Three bosons in a tilted lattice of four wells, in one dimension

Three bosons (ħ = m = 1) move in the continuum between hard walls at x = ±8, in the potential v(x) = 0.5 cos(πx/2) + 0.5x. They have the Gaussian repulsion w(r) = 2 exp(−4r²). E is the lowest level, and E′ the second level.

Bounds, including those on one-particle levels and Onsager's cost, are rounded outwards (lower ones down, upper ones up). Gaps come from the printed numbers.

The lowest one-particle levels are:
orbital | free wavenumber | energy to first order in v | certified at least
1 | (1/16)π | 0.019 + 0 | −3.057
2 | (1/8)π | 0.077 + 0 | −1.905
3 | (3/16)π | 0.173 + 0 | −1.233
4 | (1/4)π | 0.308 − 0.250 | −0.707
5 | (5/16)π | 0.482 + 0 | −0.010
Dropping w gives E ≥ −3 × 3.057 = −9.171.

Onsager: w is positive definite, so the three particles with countercharges 0.6, 0.9 and 0.7 at −7, −6.25 and −5.25 have energy ≥ 0, self-terms included. In place of their repulsion, v gains 0.6w(|x + 7|) + 0.9w(|x + 6.25|) + 0.7w(|x + 5.25|), at a cost of ½(3 + 0.6² + 0.9² + 0.7²)w(0) + 0.54w(0.75) + 0.63w(1) + 0.42w(1.75) ≤ 4.797. The new levels give E ≥ −3 × 1.658 − 4.797 = −9.771, worse than dropping w.

A preliminary trial state gives E ≤ −7.46. Bazley's inequality w ≥ P[P(w + c)⁻¹P]⁻¹P − c holds for any projection P and shift c > 0. If P keeps the orbital products with energy under the cutoff −7.46 + 3c, all others stay at or above −7.46, and a finite matrix gives the bound. Projected singly, the pairs in the orbitals (1,1,1), even or odd under exchange, would trade means for harmonic means:
pair | number | ⟨w⟩ | 1/⟨1/(w + 0.02)⟩ − 0.02
(1,1) even | 3 | 0.724 | 0.056
First order is about −9.171 + 3 × 0.724 ≈ −6.999. The cutoff −7.4 keeps two states and gives −8.983. The best trial state's main configurations in the first eight orbitals have these uncertified weights.
orbitals | energy | in that matrix's lowest state | in the best trial state
(1,1,1) | −3 × 3.057 = −9.171 | 0.9976 | 0.7898
(1,1,2) | −2 × 3.057 − 1.905 = −8.019 | 0.0024 | 0.0779
(1,1,4) | −2 × 3.057 − 0.707 = −6.821 | left out | 0.0375
(1,2,2) | −3.057 − 2 × 1.905 = −6.867 | left out | 0.0345
(1,1,3) | −2 × 3.057 − 1.233 = −7.347 | left out | 0.0315
(1,1,5) | −2 × 3.057 − 0.010 = −6.124 | left out | 0.0098
(1,2,3) | −3.057 − 1.905 − 1.233 = −6.195 | left out | 0.0050
all others | – | under 0.0005 | 0.0140

Rayleigh–Ritz gives upper bounds, and gaps are relative to w's effect, 1.69.
c | cutoff | states | lower | upper | gap | time
0.02 | −7.4 | 2 | −8.99 | −7.07 | 114% | 20 ms
0.5 | −5.96 | 7 | −7.97 | −7.41 | 33% | 20 ms
1 | −4.46 | 18 | −7.74 | −7.44 | 18% | 30 ms
2 | −1.46 | 73 | −7.57 | −7.46 | 6.5% | 30 ms
3 | 1.54 | 209 | −7.521 | −7.473 | 2.8% | 50 ms
5 | 7.54 | 786 | −7.494 | −7.482 | 0.71% | 0.27 s
So −7.494 ≤ E ≤ −7.482. The trial state has ⟨Σw⟩ ≈ 1.25 and largest natural occupations 2.861, 0.112, 0.023, 0.003.

The same method encloses the other states.
state | bound without w | main orbitals and weight | lower | upper | minus E
second level | −8.019 | (1,1,3), 66% | −6.7717 | −6.7654 | [0.7103, 0.7286]
third level | −7.347 | (1,1,2), 40% | −6.3064 | −6.2969 | [1.1756, 1.1971]

Other repulsions give:
w | E | E′ − E
0.2 exp(−4r²) | [−8.95660, −8.95627] | [1.13687, 1.13850]
0.5 exp(−4r²) | [−8.6592, −8.6574] | [1.1016, 1.1094]
exp(−4r²) | [−8.2144, −8.2092] | [0.9992, 1.0204]
3 exp(−4r²) | [−6.997, −6.932] | [0.426, 0.531]